Casimir bounds for Mn₁₀ as a tetrahedron with a site inserted in each edge

All 10 sites are Mn²⁺ (s = 5/2). H = Σ J Sᵢ·Sⱼ over 12 bonds (model values, cm⁻¹):
J = 1 on 1–5, 1–6, 1–7, 2–5, 2–8, 2–9, 3–6, 3–8, 3–10, 4–7, 4–9, 4–10
Bound E₀, the lowest of its 6.0×10⁷ energies, by splitting H into solvable pieces.

Bounds, including those in the coupled state's steps, are rounded outwards (lower ones down, upper ones up). Gaps, the slack and its shares come from the printed numbers.

If H is a sum of pieces, E₀ is at least the sum of their lowest eigenvalues. S(A) sums the spins on the sites A, so S(A)² = Σ s(s+1) + 2Σ Sᵢ·Sⱼ. Two such spins of sizes a and b, coupled to c (written a ⊗ b → c), have S(A)·S(B) = [c(c+1) − a(a+1) − b(b+1)]/2. Images are under the 24 symmetries generated by (3 4)(6 7)(8 9), (2 3)(5 6)(9 10) and (1 2)(6 8)(7 9).

Minimizing each bond, E₀ ≥ −12×(5/2)×(5/2 + 1) = −105. That would need S₁·S(5,6,7) = −3×8.75 = −26.25, below its minimum −21.25.

A star is a site with some of its neighbours. A linear program shares the couplings among stars:
  S₁·S(5,6,7) ≥ −(5/2)×(15/2 + 1) = −21.25; likewise S₂·S(5,8,9), S₃·S(6,8,10) and S₄·S(7,9,10)
So E₀ ≥ −4×21.25 = −85.

Any state's mean energy bounds E₀ from above. A collinear state with 5…10 down satisfies every bond and gives −12×6.25 = −75. In a coupled state Sᵢ acts as gᵢS(A) (projection theorem), with g = 1 at first. Joining A to B adds the energy K times the product S(A)·S(B), where K = Σ J gᵢgⱼ over the bonds between them:
  Align S(1,3) to 5: g = 1/2.
  Align S(5,8) to 5: g = 1/2.
  Align S(7,9,10) to 15/2: g = 1/3.
  S₄ with S(7,9,10), 5/2 ⊗ 15/2 → 5: product (30 − 8.75 − 63.75)/2 = −21.25, K = 3×1×(1/3) = 1, energy −21.25; g scales by (8.75 − 21.25)/30 = −5/12 and 17/12.
  S(4,7,9,10) with S(5,8), 5 ⊗ 5 → 10: product (110 − 30 − 30)/2 = 25, K = 0, energy 0; g scales by 1/2 and 1/2.
  S₂ with S(4,5,7,8,9,10), 5/2 ⊗ 10 → 15/2: product (63.75 − 8.75 − 110)/2 = −27.5, K = 2×1×(1/4) + 1×(17/72) = 53/72, energy −2915/144; g scales by (8.75 − 27.5)/63.75 = −5/17 and 22/17.
  S(2,4,5,7,8,9,10) with S₆, 15/2 ⊗ 5/2 → 10: product (110 − 63.75 − 8.75)/2 = 18.75, K = 0, energy 0; g scales by (63.75 + 18.75)/110 = 3/4 and 1/4.
  S(1,3) with S(2,4…10), 5 ⊗ 10 → 5: product (30 − 30 − 110)/2 = −55, K = 2×1×(33/136)×(1/2) + 2×1×(1/4)×(1/2) + 2×1×(11/48)×(1/2) = 589/816, energy < −39.699.
So E₀ ≤ −21.25 − 2915/144 − 39.699 < −81.192, with S = 5.

method | certified E₀ | relative gap to −83.398
12 bonds | ≥ −105.000 | 26%
+ 22 stars | ≥ −85.000 | 1.9%
+ mixtures of S(A)², S(B)², S(A)·S(B) (0.1 s) | ≥ −85.000 | 1.9%
SDP, ⟨O†O⟩ ≥ 0 for O linear in the spins (5 moments, <0.1 s) | ≥ −105.001 | 26%
SDP, O quadratic (69 moments, <0.1 s) | ≥ −83.506 | 0.13%
collinear | ≤ −75.000 | 10%
coupled | ≤ −81.192 | 2.6%
matrix-product state (80 multiplets kept, S = 5, 4 s) | ≤ −83.398 | 0

Uncertified ⟨Sᵢ·Sⱼ⟩, averaged over images, in the matrix-product state (coupled state in brackets): −6.95 (−6.77) on 1–5. The last split's slack, −83.398 + 85 = 1.602, divides among its pieces by how far their means in that state (from unrounded correlations) exceed their minima:
piece | mean | minimum | share with images
S₁·S(5,6,7) | −20.85 | −21.25 | 100%